Closed-form bounds for a C₁₅H₁₁ radical with three hexagons in the Hubbard model

The molecule is C₁₅H₁₁, with the SMILES [CH2]c1cccc2c1ccc1ccccc12. Its 15 carbons, numbered in that order, have one π orbital each, and the 17 bonds are 1–2–…–15, 2–7, 6–15 and 10–15. The Hamiltonian is H = −t Σ hᵢⱼ + U Σ nᵢ↑nᵢ↓, where hᵢⱼ = Σσ (c†ᵢσ cⱼσ + h.c.) hops along a bond. Here t = 1 and U = 8, so energies are in units of t.

We bracket E₀, the lowest energy of this finite lattice model with 15 π electrons, from the bond graph and its spectrum. Working figures are rounded, while bounds come from interval arithmetic.

Bounds are rounded outwards (lower ones down, upper ones up), and working figures to the nearest. Gaps and percentages come from the printed bounds, and a percentage after “at least” is rounded down.

The graph is bipartite, with the eight atoms 1, 3, 5, 7, 9, 11, 13 and 15 on one sublattice and seven on the other, so by Lieb's theorem the ground state has spin 1/2. Its adjacency matrix A has one zero eigenvalue, and the others are ±x, where y = x² solves y⁷ − 17y⁶ + 112y⁵ − 370y⁴ + 661y³ − 635y² + 301y − 54 = 0. So x = 2.4578, 2.0167, 1.5168, 1.4142, 1.1734, 0.8695 and 0.6774. Dropping the repulsion gives E₀ ≥ −2Σx ≥ −20.252.

Langer and Mattis's bound splits H − 30 by spin, into two copies of Tσ + 2Σsᵢ(nᵢσ − ½), where Tσ is one spin's hopping and sᵢ = 2nᵢ,−σ − 1 = ±1 is conserved. With s the diagonal matrix of those signs, each is at least −½tr√(A² + 4 − 2(As + sA)). Changing sign on one sublattice reverses only the last term, so by concavity it can be dropped:
E₀ ≥ 30 − tr√(A² + 4) ≈ 30 − 2(3.1687 + 2.8403 + 2.5101 + 2.4495 + 2.3188 + 2.1808 + 2.1116) − 2 = −7.1596, and the certified bound is E₀ ≥ −7.160.

Counting closed walks avoids the eigenvalues. From tr A² = 34, Jensen's inequality gives E₀ ≥ 30 − 15√(34/15 + 4) ≥ −7.550. The graph has 17 bonds, 24 two-bond paths, 34 three-bond paths, five three-armed stars and three 6-cycles, so tr A⁴ = 2×17 + 4×24 = 130 and tr A⁶ = 2×17 + 12×24 + 6×34 + 12×5 + 12×3 = 622. The Gauss rule with these moments of y = x² has nodes at the roots of 397y² − 2455y + 2124, 1.0401 and 5.1438, with weights 10.5166 and 4.4834. It can only overestimate √(y + 4), whose fourth derivative is negative, so E₀ ≥ −7.168, which recovers 98% of the 0.390 that Jensen lost.

For upper bounds, let the two spins fill the negative levels of −A with opposite staggered potentials ±Δ. At Δ = 3.7, with ω = √(x² + Δ²), each eigenvalue ±x contributes −x²/ω to the hopping energy and Δ/ω to the total staggered moment.

x | eigenvalues | ω | x²/ω | Δ/ω
2.4578 | 2 | 4.4419 | 1.3600 | 0.8330
2.0167 | 2 | 4.2139 | 0.9652 | 0.8780
1.5168 | 2 | 3.9988 | 0.5753 | 0.9253
1.4142 | 2 | 3.9611 | 0.5049 | 0.9341
1.1734 | 2 | 3.8816 | 0.3547 | 0.9532
0.8695 | 2 | 3.8008 | 0.1989 | 0.9735
0.6774 | 2 | 3.7615 | 0.1220 | 0.9837
0.0000 | 1 | 3.7000 | 0.0000 | 1.0000

The hopping energy is −8.1620, and the moment per atom is m = 0.93077. Each atom's double occupancy is (1 − mᵢ²)/4, and uneven moments only lower the total, so this spin-density wave's repulsion is at most 30(1 − m²) ≈ 4.0100, and E₀ ≤ −4.151. A self-consistent unrestricted determinant reaches −4.159, with |n↑ − n↓| = 0.97 (1), 0.94 (3, 4, 5, 8, 9, 11, 12, 13, 14) and 0.91 (2, 6, 7, 10, 15) on the atoms in brackets.

A product of singlets puts the six-electron ground state on the hexagons {2, 3, 4, 5, 6, 7} and {10, 11, 12, 13, 14, 15} (at most −2.0481 each) and the two-electron one on 8–9 (4 − √20 = −0.4721), and leaves one electron on atom 1. The other four bonds average to zero, so E₀ ≤ −4.568.

With the product of singlets, −7.160 ≤ E₀ ≤ −4.568, a gap of 57% of that state's binding energy from separate atoms. A matrix-product state of bond dimension 200 reaches −5.360, so at least 30% of that gap is on the upper side. The ground state is also a trial state at any other U′, with energy E₀ + (U′ − 8)D, where D = Σ⟨nᵢ↑nᵢ↓⟩. Langer and Mattis's bound is −11.056 at U′ = 4 and −3.528 at U′ = 18.5, so (−3.528 + 5.360)/10.5 ≤ D ≤ (−5.360 + 11.056)/4. The mean double occupancy D/15 therefore lies between 0.011 and 0.095.